Shooting with a truncated series for a quartic-plus-sextic potential in two dimensions

(a) A particle in two dimensions has H = −∇² + V with V = r⁶/20 + r⁴/2 (ħ²/2m = 1). E₀ is its lowest energy. Enclose E₀ with a few terms of a Taylor series.
(b) As in (a), with V = r⁶/10 + r⁴/2.
(c) As in (a), with V = r⁶/2 + r⁴/2.

Bounds are rounded outwards (lower ones down, upper ones up). Gaps and percentages come from the rounded numbers as printed.

(a) The ground state has no node, so work among radial states. Here ∇²ψ = ψ″ + ψ′/r, with weight r.

Solve (H − E)Pφ = 0 by a series P = Σcₙrⁿ with c₀ = 1, and cut it off, leaving (H − E)Pφ = Rφ. If P > 0 and R ≥ 0, Barta's inequality gives E₀ ≥ E. If R ≤ 0 up to a first zero of P, then Pφ cut off there is a trial state, and E₀ ≤ E.

With E = 3/2 and φ = e^(−3r²/4), n²cₙ = (3n − 9/2)cₙ₋₂ − (9/4)cₙ₋₄ + (1/2)cₙ₋₆ + (1/20)cₙ₋₈. So c₂ = (3/2)/4 = 3/8 and c₄ = (45/16 − 9/4)/16 = 9/256. Stopping there,
  P = 9r⁴/256 + 3r²/8 + 1 > 0
  R = 9r¹⁰/5120 + 93r⁸/2560 + 811r⁶/5120 + 67r⁴/512 ≥ 0
so E₀ ≥ 3/2 = 1.5.

With E = 11/5 and φ = e^(−3r²/4), n²cₙ = (3n − 26/5)cₙ₋₂ − (9/4)cₙ₋₄ + (1/2)cₙ₋₆ + (1/20)cₙ₋₈. So c₂ = (4/5)/4 = 1/5 and c₄ = (34/25 − 9/4)/16 = −89/1600. Stopping there,
  P(3) = 1 + 9/5 − 7209/1600 < 0
  −R = 89r¹⁰/32000 + 57r⁸/3200 − 1761r⁶/6400 + 331r⁴/500 = r⁴(r² − 4)²(89r²/32000 + 641/16000) + 27r⁶/32000 + 21r⁴/1000 ≥ 0 up to r = 3
so E₀ ≤ 11/5 = 2.2.

So 1.50 ≤ E₀ ≤ 2.20, a gap of 35% of the zero-point energy. Numerically (uncertified) E₀ ≈ 1.975. On the same scale the lower bound misses it by 24%, and the upper by 11%.

(b) With E = 5/3 and φ = e^(−r²), n²cₙ = (4n − 17/3)cₙ₋₂ − 4cₙ₋₄ + (1/2)cₙ₋₆ + (1/10)cₙ₋₈. So c₂ = (7/3)/4 = 7/12 and c₄ = (217/36 − 4)/16 = 73/576. Stopping there,
  P = 73r⁴/576 + 7r²/12 + 1 > 0
  R = 73r¹⁰/5760 + 701r⁸/5760 − 83r⁶/720 + 847r⁴/1728 = r⁴(r² − 2)²(73r²/5760 + 847/6912) + 1723r⁸/34560 + 2801r⁶/8640 ≥ 0
so E₀ ≥ 5/3 > 1.66.

With E = 12/5 and φ = e^(−3r²/4), n²cₙ = (3n − 27/5)cₙ₋₂ − (9/4)cₙ₋₄ + (1/2)cₙ₋₆ + (1/10)cₙ₋₈. So c₂ = (3/5)/4 = 3/20 and c₄ = (99/100 − 9/4)/16 = −63/800. Stopping there,
  P(3) = 1 + 27/20 − 5103/800 < 0
  −R = 63r¹⁰/8000 + 39r⁸/1600 − 1127r⁶/3200 + 3319r⁴/4000 = r⁴(r² − 3)²(63r²/8000 + 573/8000) + 107r⁶/16000 + 1481r⁴/8000 ≥ 0 up to r = 3
so E₀ ≤ 12/5 = 2.4.

So 1.66 ≤ E₀ ≤ 2.40, a gap of 36% of the zero-point energy. Numerically (uncertified) E₀ ≈ 2.067. On the same scale the lower bound misses it by 20%, and the upper by 16%.

(c) With E = 2 and φ = e^(−5r²/4), n²cₙ = (5n − 7)cₙ₋₂ − (25/4)cₙ₋₄ + (1/2)cₙ₋₆ + (1/2)cₙ₋₈. So c₂ = 3/4 and c₄ = (39/4 − 25/4)/16 = 7/32. Stopping there,
  P = 7r⁴/32 + 3r²/4 + 1 > 0
  R = 7r¹⁰/64 + 31r⁸/64 − 63r⁶/128 + 27r⁴/32 = (147/2048)r⁴(r² − 24/7)² + 7r¹⁰/64 + 845r⁸/2048 ≥ 0
so E₀ ≥ 2.

With E = 8/3 and φ = e^(−r²), n²cₙ = (4n − 20/3)cₙ₋₂ − 4cₙ₋₄ + (1/2)cₙ₋₆ + (1/2)cₙ₋₈. So c₂ = (4/3)/4 = 1/3, c₄ = (28/9 − 4)/16 = −1/18 and c₆ = (−26/27 − 4/3 + 1/2)/36 = −97/1944. Stopping there,
  P(2) = 1 + 4/3 − 8/9 − 776/243 < 0
  −R = 97r¹²/3888 + 205r¹⁰/3888 − 329r⁸/972 + 547r⁶/1458 = r⁶(r² − 3/2)²(97r²/3888 + 31/243) + r⁶(257/2916 − 185r²/15552) ≥ 0 up to r = 2
so E₀ ≤ 8/3 < 2.67.

So 2.00 ≤ E₀ ≤ 2.67, a gap of 27% of the zero-point energy. Numerically (uncertified) E₀ ≈ 2.517. On the same scale the lower bound misses it by 21%, and the upper by 6.1%.